Casimir bounds for a Heisenberg magnet on an infinite ladder with crossed diagonals

Site i has spin sᵢ and spin vector Sᵢ (ħ = 1). H is the sum of h over all shifts of the site numbers by multiples of 2. Enclose the ground-state energy per cell, e₀, for
  (a) h = S₁·S₂ + S₁·S₃ + S₁·S₄ + S₂·S₃ + S₂·S₄, with all spins 2
  (b) h = 3S₁·S₂ + S₁·S₃ + S₁·S₄ + S₂·S₃ + S₂·S₄, with all spins 1/2
  (c) h = S₁·S₂ + 2S₁·S₃ + 2S₁·S₄ + 2S₂·S₃ + 2S₂·S₄, with all spins 3/2

(a) Giving each term its own lowest eigenvalue, e₀ ≥ −30. Larger blocks can do better, and the addition of angular momenta solves some of them. Translates of a term count as the same term.

If the spins of two groups of sites add up to p ≥ q, the scalar product of their spin vectors is at least −q(p + 1). Allowing stars (a site with some of its neighbours), write h as the sum of the left sides in
  (1/2)S₃·(S₁ + S₂ + S₄ + S₅ + S₆) ≥ −(1/2)·2·11 = −11
  (1/2)S₄·(S₁ + S₂ + S₃ + S₅ + S₆) ≥ −11
The shared terms add up: (1/2)·2 = 1 for S₁·S₃, S₂·S₄; 1/2 + 1/2 = 1 for S₂·S₃, S₁·S₂, S₁·S₄. So e₀ ≥ −22.

Over all pairs of a group with total spin S, Σ Sᵢ·Sⱼ = [S(S+1) − Σ sᵢ(sᵢ+1)]/2. Allowing fully connected groups, write h as the sum of the left sides in
  (1/4)S₃·(S₁ + S₂ + S₅ + S₆) ≥ −(1/4)·2·9 = −9/2
  (1/4)S₄·(S₁ + S₂ + S₅ + S₆) ≥ −9/2
  (1/2)[S₁·S₂ + S₁·S₃ + S₁·S₄ + S₂·S₃ + S₂·S₄ + S₃·S₄] ≥ (1/2)(0 − 4·6)/2 = −6
Here (1/4)·2 + 1/2 = 1 for S₁·S₃, S₂·S₄; 1/4 + 1/4 + 1/2 = 1 for S₂·S₃, S₁·S₄; (1/2)·2 = 1 for S₁·S₂. So e₀ ≥ −15. Allowing bipartite blocks (two groups with every bond between them) gains nothing.

For an upper bound, take the state, repeated every four sites, with
  S₁ᶻ = S₂ᶻ = 2, S₃ᶻ = S₄ᶻ = −2
A bond between separate factors of the state gives ⟨Sᵢᶻ⟩⟨Sⱼᶻ⟩. Two cells give e₀ ≤ [2·2 + 2·(−2) + 2·(−2) + 2·(−2) + 2·(−2) + (−2)·(−2) + (−2)·2 + (−2)·2 + (−2)·2 + (−2)·2]/2 = −12.

Hence −15 ≤ e₀ ≤ −12, a gap of 25% of the trial energy's depth below the spectrum's mean (at 0).

(b) Term by term, e₀ ≥ −21/4.

Allowing stars, write h as the sum of the left sides in
  2S₁·S₂ ≥ −2·(1/2)·(3/2) = −3/2
  (1/2)S₃·(S₁ + S₂ + S₄ + S₅ + S₆) ≥ −(1/2)·(1/2)·(7/2) = −7/8
  (1/2)S₄·(S₁ + S₂ + S₃ + S₅ + S₆) ≥ −7/8
Here 2 + 1/2 + 1/2 = 3 for S₁·S₂; (1/2)·2 = 1 for S₁·S₃, S₂·S₄; 1/2 + 1/2 = 1 for S₂·S₃, S₁·S₄. So e₀ ≥ −13/4 = −3.25.

Allowing fully connected groups, write h as the sum of the left sides in
  S₁·S₂ ≥ −(1/2)·(3/2) = −3/4
  S₁·S₂ + S₁·S₃ + S₁·S₄ + S₂·S₃ + S₂·S₄ + S₃·S₄ ≥ (0 − 4·(3/4))/2 = −3/2
Here 1 + 1·2 = 3 for S₁·S₂. So e₀ ≥ −9/4 = −2.25.

For an upper bound, take the state, repeated every two sites, with
  the singlet S₁·S₂ = −3/4
This gives ⟨h⟩ = 3·(−3/4) = −9/4 = −2.25. The bounds meet, so e₀ = −9/4 = −2.25.

(c) Term by term, e₀ ≥ −135/4.

Allowing stars, write h as the sum of the left sides in
  S₃·(S₁ + S₂ + S₄ + S₅ + S₆) ≥ −(3/2)·(17/2) = −51/4
  S₄·(S₁ + S₂ + S₅ + S₆) ≥ −(3/2)·7 = −21/2
Here 1·2 = 2 for S₁·S₃, S₂·S₄; 1 + 1 = 2 for S₂·S₃, S₁·S₄. So e₀ ≥ −93/4 = −23.25.

Allowing fully connected groups, write h as the sum of the left sides in
  (3/4)S₃·(S₁ + S₂ + S₅ + S₆) ≥ −(3/4)·(3/2)·7 = −63/8
  (3/4)S₄·(S₁ + S₂ + S₅ + S₆) ≥ −63/8
  (1/2)[S₁·S₂ + S₁·S₃ + S₁·S₄ + S₂·S₃ + S₂·S₄ + S₃·S₄] ≥ (1/2)(0 − 4·(15/4))/2 = −15/4
Here (3/4)·2 + 1/2 = 2 for S₁·S₃, S₂·S₄; 3/4 + 3/4 + 1/2 = 2 for S₂·S₃, S₁·S₄; (1/2)·2 = 1 for S₁·S₂. So e₀ ≥ −39/2 = −19.5. Allowing bipartite blocks gains nothing.

For an upper bound, take the state, repeated every four sites, with
  S₁ᶻ = S₂ᶻ = −3/2, S₃ᶻ = S₄ᶻ = 3/2
Two cells give e₀ ≤ [(−3/2)·(−3/2) + 2·(−3/2)·(3/2) + 2·(−3/2)·(3/2) + 2·(−3/2)·(3/2) + 2·(−3/2)·(3/2) + (3/2)·(3/2) + 2·(3/2)·(−3/2) + 2·(3/2)·(−3/2) + 2·(3/2)·(−3/2) + 2·(3/2)·(−3/2)]/2 = −63/4 = −15.75.

Hence −19.5 ≤ e₀ ≤ −15.75, a gap of 24% of the trial energy's depth below the spectrum's mean (at 0).